Handy–Bessis bounds for the well exp(2x) + 0.5 exp(−x) + exp(−2x)

A particle on the whole line has H = ½p² + V, with V = exp(2x) + 0.5 exp(−x) + exp(−2x) and ħ = m = 1. Bound the lowest level, E₀.

Bounds, including derived ones, are rounded outwards (lower ones down, upper ones up). Widths come from the printed numbers.

In z = eˣ the potential is z² + 0.5z⁻¹ + z⁻², and a prime is d/dx = z d/dz. The lowest state has no node, so μₜ = ∫zᵗψ dx are the moments of a positive measure. For a test function h, (H − E)h = R with
  R = −0.5h″ + (z² + 0.5z⁻¹ + z⁻² − E)h.
At E = E₀, ∫Rψ dx = 0. Taking h = zᵗ for any integer t gives
  μₜ₊₂ − [0.5t² + E]μₜ + 0.5μₜ₋₁ + μₜ₋₂ = 0
With μ₀ = 1, in terms of E, μ₁, μ₋₁ and μ₂,
  μ₋₂ = E − 0.5μ₋₁ − μ₂
  μ₋₃ = −0.5E − μ₁ + 0.75μ₋₁ + Eμ₋₁ + 0.5μ₂
  μ₃ = −0.5 + 0.5μ₁ + Eμ₁ − μ₋₁
  μ₋₄ = −1 + 2.25E + E² + 0.5μ₁ − 1.375μ₋₁ − Eμ₋₁ − 2.25μ₂ − Eμ₂

Their Hankel matrix must be positive, also when weighted by z. Where that fails, some h has R > 0, which the integral above forbids at E₀. At E = 3,
  h = z² − 12z + 46 − 24z⁻¹ + 4z⁻²
  h″ = 4z² − 12z − 24z⁻¹ + 16z⁻²
  R = z⁴ − 12z³ + 41z² + 18.5z − 139 + 95z⁻¹ + 14z⁻² − 22z⁻³ + 4z⁻⁴
R is positive for z > 0, with minimum 0.41 at z ≈ 1.04. As h > 0 too, the local energy E + R/h exceeds E, and E₀ > 3 (Barta).
At E = 5,
  h = z³ − 12z² + 53z − 96.3 + 62z⁻¹ − 16z⁻² + 1.5z⁻³
  h″ = 9z³ − 48z² + 53z + 62z⁻¹ − 64z⁻² + 13.5z⁻³
  R = z⁵ − 12z⁴ + 43.5z³ − 11.8z² − 234.5z + 480 − 334.65z⁻¹ + 46.7z⁻² + 39.75z⁻³ − 15.25z⁻⁴ + 1.5z⁻⁵
R is positive for z > 0, with minimum 0.085 at z ≈ 1.90. Here h changes sign at z ≈ 0.470 and 2.75. Kept only where h < 0, so that hR < 0, the test function is a trial state of energy below E, so E₀ < 5.
The table has the best bounds found as more moments are used, each with an exactly checked h. Diagonalization guides the search for E. The interval's width is relative to the first excitation energy, E₁ − E₀ ≈ 3.34.

moments | matrix size | E₀ | width | seconds
z⁻² to z² | 3 | ≥ 2.4 | — | 0.02
z⁻³ to z³ | 4 | ≥ 2.4 | — | 0.03
z⁻⁴ to z⁴ | 5 | ≥ 3.4 | — | 0.03
z⁻⁵ to z⁵ | 6 | [3.4, 4.8] | 0.42 | 0.04
z⁻⁶ to z⁶ | 7 | [3.87, 4.8] | 0.28 | 0.05
z⁻⁷ to z⁷ | 8 | [3.87, 4.16] | 0.087 | 0.06
z⁻⁸ to z⁸ | 9 | [4.017, 4.16] | 0.043 | 0.07
z⁻¹⁰ to z¹⁰ | 11 | [4.048, 4.075] | 0.0081 | 0.1
z⁻¹² to z¹² | 13 | [4.0551, 4.0600] | 0.0015 | 0.2
z⁻¹⁴ to z¹⁴ | 15 | [4.05629, 4.0573] | 3.0×10⁻⁴ | 0.2
z⁻¹⁶ to z¹⁶ | 17 | [4.05654, 4.05676] | 6.6×10⁻⁵ | 0.3

With moments from z⁻⁷ to z⁷: without the matrix weighted by z, only E₀ ≥ 2.2 is found.

Let E* be the lowest level for V = exp(2x) + 0.25 exp(−x) + exp(−2x). With test functions h,
  R = −0.5h″ + (z² + 0.25z⁻¹ + z⁻² − E)h
  μₜ₊₂ − [0.5t² + E]μₜ + 0.25μₜ₋₁ + μₜ₋₂ = 0
  μ₋₂ = E − 0.25μ₋₁ − μ₂
  μ₋₃ = (−4E − 16μ₁ + 9μ₋₁ + 16Eμ₋₁ + 4μ₂)/16
  μ₃ = −0.25 + 0.5μ₁ + Eμ₁ − μ₋₁
At E = 3,
  h = z² − 9z + 24.3 − 12.3z⁻¹ + 2z⁻²
  h″ = 4z² − 9z − 12.3z⁻¹ + 8z⁻²
  R = z⁴ − 9z³ + 19.3z² + 19.45z − 72.15 + 40.125z⁻¹ + 11.225z⁻² − 11.8z⁻³ + 2z⁻⁴
R is positive for z > 0, with minimum 0.15 at z ≈ 1.00. Also h > 0, so E* > 3.
At E = 4.8,
  h = z³ − 11z² + 45z − 75.6 + 45z⁻¹ − 11z⁻² + z⁻³
  h″ = 9z³ − 44z² + 45z + 45z⁻¹ − 44z⁻² + 9z⁻³
  R = z⁵ − 11z⁴ + 35.7z³ − 0.55z² − 195.25z + 352.13 − 211.4z⁻¹ + 10.45z⁻² + 32.95z⁻³ − 10.75z⁻⁴ + z⁻⁵
R is positive for z > 0, with minimum 0.16 at z ≈ 0.564. Here h changes sign at z ≈ 0.404 and 2.47, so E* < 4.8.
Moments from z⁻¹⁶ to z¹⁶ put E* in [3.796682, 3.79684], and E* − E₀ in [−0.260078, −0.259700].